Enclosing the natural occupation numbers of HAlS

HAlS is linear, in the order H–Al–S along z. It has Al–H = 1.57 Å and Al–S = 2.01 Å. Ĥ is the Coulomb Hamiltonian of 10 electrons (20 more are frozen) in 9 orbitals: 7σ² 8σ² 9σ² 3π⁴ of Hartree–Fock (RHF) in cc-pVDZ, and the 4 virtual combinations closest to the STO-3G space. Its rounded integrals define a finite-basis problem, not the continuum one. Energies are in mEh, with totals counted from E(RHF) = −640.049 Eh. The Fock levels are 7σ −872 (84% on S), 8σ −560 (51% on H), 9σ −418 (66% on S), 3π −344 (86% on S), 4π 186 (85% on Al), 10σ 219 (52% on Al) and 11σ 649 (64% on Al). Percentages are uncertified weights of orbitals on atoms and, below, of vectors in excitations i → a of the RHF determinant (only the largest are listed).

ψ is the lowest of 1436 ¹A₁ states (in C₂v), and n₁ ≥ … ≥ n₉ are the eigenvalues of its spin-summed one-electron density matrix. Given sharp floors L under its energy and β under the next level, bound them from the energies E and occupations of trial states φ: configuration interaction truncated by excitation rank. Bounds are rounded outwards. Widths are taken from the printed bounds; other table entries, intermediate steps and diagnostics use unrounded values.

As an exception, sums of occupations come from their rounded bounds. The margin (±) from Weyl's inequality is rounded up.

The second ¹A₁ level (90% 3π → 4π), rounded down, is β = 194. A verified Cholesky factorization of Ĥ − β plus a rank-one term proves that only ψ lies below it (this step needs the whole matrix, and is not timed below). A converged Temple bound gives L ≈ −54.9892. By Eckart, the angle between φ and ψ has sin²θ ≤ (E − L)/(β − L). Half of any orbital's occupation is a probability, sin²α, and no measurement separates two states by more than their angle, so α moves by at most θ. By min–max this holds for each n_k.

CISD lies 3.7538 above L, so θ ≤ arcsin √(3.7538/248.989) ≈ 0.1231. Its n₆ = 0.0363 has α = 0.1351, so ψ's lies between 2 sin²(0.1351 − θ) and 2 sin²(0.1351 + θ), in [0.0002, 0.1304]. Its n₅ = 1.9719 has α = 1.4520, so ψ's lies between 2 sin²(1.4520 − θ) and 2, in [1.885, 2]. Weyl's inequality with the trace distance gives only n₆ = 0.0363 ± 0.246, which does not even prove it positive. The last column divides by the uncertified true n₆ = 0.0427.
φ | dimension | ms to find φ | E − L | θ ≤ | true θ (uncertified) | n₅ of φ | of ψ | n₆ of φ | of ψ | width/n₆
RHF | 1 | <0.1 | 55.0 | 0.490 | 0.25 | 2 | [1.558, 2] | 0 | [0, 0.442] | 10
CISD | 78 | 1 | 3.75 | 0.124 | 0.051 | 1.9719 | [1.885, 2] | 0.0363 | [0.0002, 0.1304] | 3.0
CISDT | 298 | 8 | 1.59 | 0.0802 | 0.030 | 1.9694 | [1.917, 1.997] | 0.0396 | [0.007, 0.097] | 2.1
CISDTQ | 751 | 71 | 0.162 | 0.0255 | 0.0082 | 1.9675 | [1.953, 1.980] | 0.0423 | [0.028, 0.059] | 0.73
CISDTQ5 | 1163 | 200 | 0.0124 | 0.00707 | 0.0020 | 1.9672 | [1.9634, 1.9707] | 0.0426 | [0.0386, 0.0469] | 0.19
CISDTQ56 | 1380 | 320 | 0.00142 | 0.00239 | 0.00061 | 1.9671 | [1.9659, 1.9684] | 0.0427 | [0.0413, 0.0441] | 0.066

With CISDTQ56's θ ≤ 0.00239:
occupation | φ's natural orbital | in φ | α | in ψ
n₁ | 90% 7σ | 1.9984 | 1.5425 | [1.99812, 1.99867]
n₂, n₃ | 100% 3π | 1.9743 | 1.4573 | [1.9732, 1.9755]
n₄ | 93% 8σ | 1.9734 | 1.4552 | [1.9722, 1.9745]
n₅ | 89% 9σ | 1.9671 | 1.4422 | [1.9659, 1.9684]
n₆ | 99% 10σ | 0.0427 | 0.1466 | [0.0413, 0.0441]
n₇, n₈ | 100% 4π | 0.0279 | 0.1183 | [0.0267, 0.0290]
n₉ | 99% 11σ | 0.0140 | 0.0839 | [0.0132, 0.0149]

The weak occupations, from n₆ on, add up to [0.1079, 0.1170], while 10 less the others gives [0.1074, 0.1174]. Between 0.02 and 1.98, a common rule for choosing active orbitals, lie n₂ to n₈, and provably no others. Lowering L by 0.1 would widen n₆ to [0.031, 0.056], by 1 to [0.013, 0.087] and by 10 to [0, 0.229].

Varying Al–S, with new orbitals, CISDTQ56 gives:
Al–S | E − L | β − L | θ ≤ | n₅ of φ | of ψ | n₆ of φ | of ψ
1.70 Å | 0.000728 | 321 | 0.00151 | 1.9739 (8σ) | [1.9731, 1.9746] | 0.0325 (10σ) | [0.0317, 0.0333]
2.01 Å | 0.00142 | 249 | 0.00239 | 1.9671 (9σ) | [1.9659, 1.9684] | 0.0427 (10σ) | [0.0413, 0.0441]
2.40 Å | 0.00160 | 184 | 0.00296 | 1.9365 (9σ) | [1.9343, 1.9386] | 0.0702 (10σ) | [0.0680, 0.0724]
2.70 Å | 0.000597 | 148 | 0.00201 | 1.9085 (9σ) | [1.9068, 1.9103] | 0.0951 (10σ) | [0.0933, 0.0968]

So n₆ rises at each step from 1.70 Å to 2.70 Å.